The order of the low levels of two electrons on four charges 3/4 (line with spacings R, 3R/2 and R, R = 2.5 bohr)

Two electrons move in the continuum around fixed point charges: X(1), X(2), X(3) and X(4) lie on a line in that order, with spacings R, 3R/2 and R, where R = 2.5. In atomic units Ĥ = h₁ + h₂ + 1/r₁₂, with h = −∇²/2 − (3/4)/r_X(1) − (3/4)/r_X(2) − (3/4)/r_X(3) − (3/4)/r_X(4). Energies omit the Coulomb energy among the centres, 2·(9/16)/2.5 + (9/16)/3.75 + 2·(9/16)/6.25 + (9/16)/8.75 ≈ 0.844. The point group is D∞h, of whose rotations about the z axis only multiples of 45° are used to sort the states. Levels are numbered 1¹Σg⁺, 2¹Σg⁺, … in each sector. How much of their order can be proved?

Bounds are rounded outwards (lower ones down, upper ones up). Gaps come from the printed numbers.

The states of h below −0.242 are counted by the eigenvalues above 1 of its Birman–Schwinger kernel. Expanding that in 1540 Sturmians, with a bound on the rest, shows that eigenvalue number 24 is at most 0.984, so there are only 23: 5×σg + 4×σu + 3×πu + 2×πg + δg + δu. Gaussian orbitals |i⟩ approximate those, and σg + πg more allow for correlation. Bounds on their residuals prove h ≥ Σ eᵢ|i⟩⟨i| − 0.242(1 − P), where P projects on all 26. These are the main ones used below, with their radius about the centre of charge, their mean inverse distance from each kind of centre (which shows where they sit) and their e:

orbital | √⟨r²⟩ | ⟨1/r_X(1)⟩ | ⟨1/r_X(2)⟩ | e
1σg | 2.94 | 0.32 | 0.52 | −0.9391
1σu | 3.52 | 0.39 | 0.47 | −0.8762
2σg | 4.19 | 0.42 | 0.33 | −0.6683
2σu | 4.49 | 0.39 | 0.40 | −0.5545
1πu | 4.0 | 0.21 | 0.29 | −0.5207
3σg | 5.2 | 0.19 | 0.26 | −0.4274

Without repulsion a configuration has its bare energy, the sum of its e. A state with an electron outside P is only known to lie above −0.9391 − 0.242 = −1.1811, a ceiling on every bound from these orbitals. Bazley's projection restores part of the repulsion: by Cauchy–Schwarz, 1/r₁₂ is at least the operator that is (Q r₁₂ Q)⁻¹ on a set Q of configurations and 0 elsewhere, so that replacement lowers every level. Here Q holds all 676 products, and the true Ĥ in the same space gives upper bounds (21 s). Each gap is relative to the level's distance below the one-electron ion at −0.939.

level | leading configuration (uncertified) | its bare energy | lower | upper | gap
1¹Σg⁺ | (1σg)² 61% | −0.9391 − 0.9391 = −1.8782 | −1.635 | −1.631 | 0.58%
1³Σu⁺ | 1σg 1σu 95% | −0.9391 − 0.8762 = −1.8153 | −1.628 | −1.625 | 0.44%
1¹Σu⁺ | 1σg 1σu 59% | −0.9391 − 0.8762 = −1.8153 | −1.441 | −1.427 | 2.9%
2¹Σg⁺ | (1σu)² 33% | −0.8762 − 0.8762 = −1.7524 | −1.416 | −1.398 | 3.9%
1³Σg⁺ | 1σg 2σg 87% | −0.9391 − 0.6683 = −1.6074 | −1.398 | −1.393 | 1.1%
2³Σu⁺ | 1σu 2σg 72% | −0.8762 − 0.6683 = −1.5445 | −1.344 | −1.337 | 1.8%
3¹Σg⁺ | 1σg 2σg 48% | −0.9391 − 0.6683 = −1.6074 | −1.320 | −1.300 | 5.5%
2¹Σu⁺ | 1σu 2σg 37% | −0.8762 − 0.6683 = −1.5445 | −1.308 | −1.288 | 5.7%
1³Πu | 1σg 1πu 83% | −0.9391 − 0.5207 = −1.4598 | −1.252 | −1.247 | 1.6%
3³Σu⁺ | 1σg 2σu 70% | −0.9391 − 0.5545 = −1.4936 | −1.245 | −1.231 | 4.8%
1¹Πu | 1σg 1πu 72% | −0.9391 − 0.5207 = −1.4598 | −1.236 | −1.230 | 2.1%
1¹Πg | 1σu 1πu 51% | −0.8762 − 0.5207 = −1.3969 | −1.223 | −1.220 | 1.1%
1³Πg | 1σu 1πu 52% | −0.8762 − 0.5207 = −1.3969 | −1.215 | −1.212 | 1.1%
2³Σg⁺ | 1σg 3σg 50% | −0.9391 − 0.4274 = −1.3665 | −1.202 | −1.192 | 4.0%

The same calculation puts every other level at −1.189 or above, so exactly 5·1 + 2·2 + 5·3 + 2·6 = 36 states lie lower, counting each level's spin and spatial degeneracy. The proved order is 1¹Σg⁺ < 1³Σu⁺ < 1¹Σu⁺ < {2¹Σg⁺, 1³Σg⁺} < 2³Σu⁺ < {3¹Σg⁺, 2¹Σu⁺} < 1³Πu < {3³Σu⁺, 1¹Πu} < 1¹Πg < 1³Πg < 2³Σg⁺, with overlapping enclosures in braces. Repulsion puts 1³Πu below 3³Σu⁺, although 1σg 1πu starts 0.0338 above 1σg 2σu.

Separate Temple–Lehmann bounds with correlated Gaussians narrow 1¹Σg⁺ to [−1.63225451, −1.63225097], 1³Σu⁺ to [−1.62581317, −1.62581101] and 1¹Σu⁺ to [−1.4308063, −1.4307865].

Where one configuration makes up at least half of both a triplet and a singlet of the same symmetry, the best of these enclosures test Hund's rule. The means are those of the pure configuration in each spin:

configuration | levels | ⟨r₁₂⟩ | ⟨1/r₁₂⟩ | singlet − triplet | lower level
1σg 1σu | 1³Σu⁺, 1¹Σu⁺ | 5.52, 2.64 | 0.204, 0.507 | [0.19500471, 0.19502667] | triplet
1σg 1πu | 1³Πu, 1¹Πu | 4.80, 4.34 | 0.245, 0.298 | [0.011, 0.022] | triplet
1σu 1πu | 1³Πg, 1¹Πg | 4.96, 4.88 | 0.238, 0.265 | [−0.011, −0.005] | singlet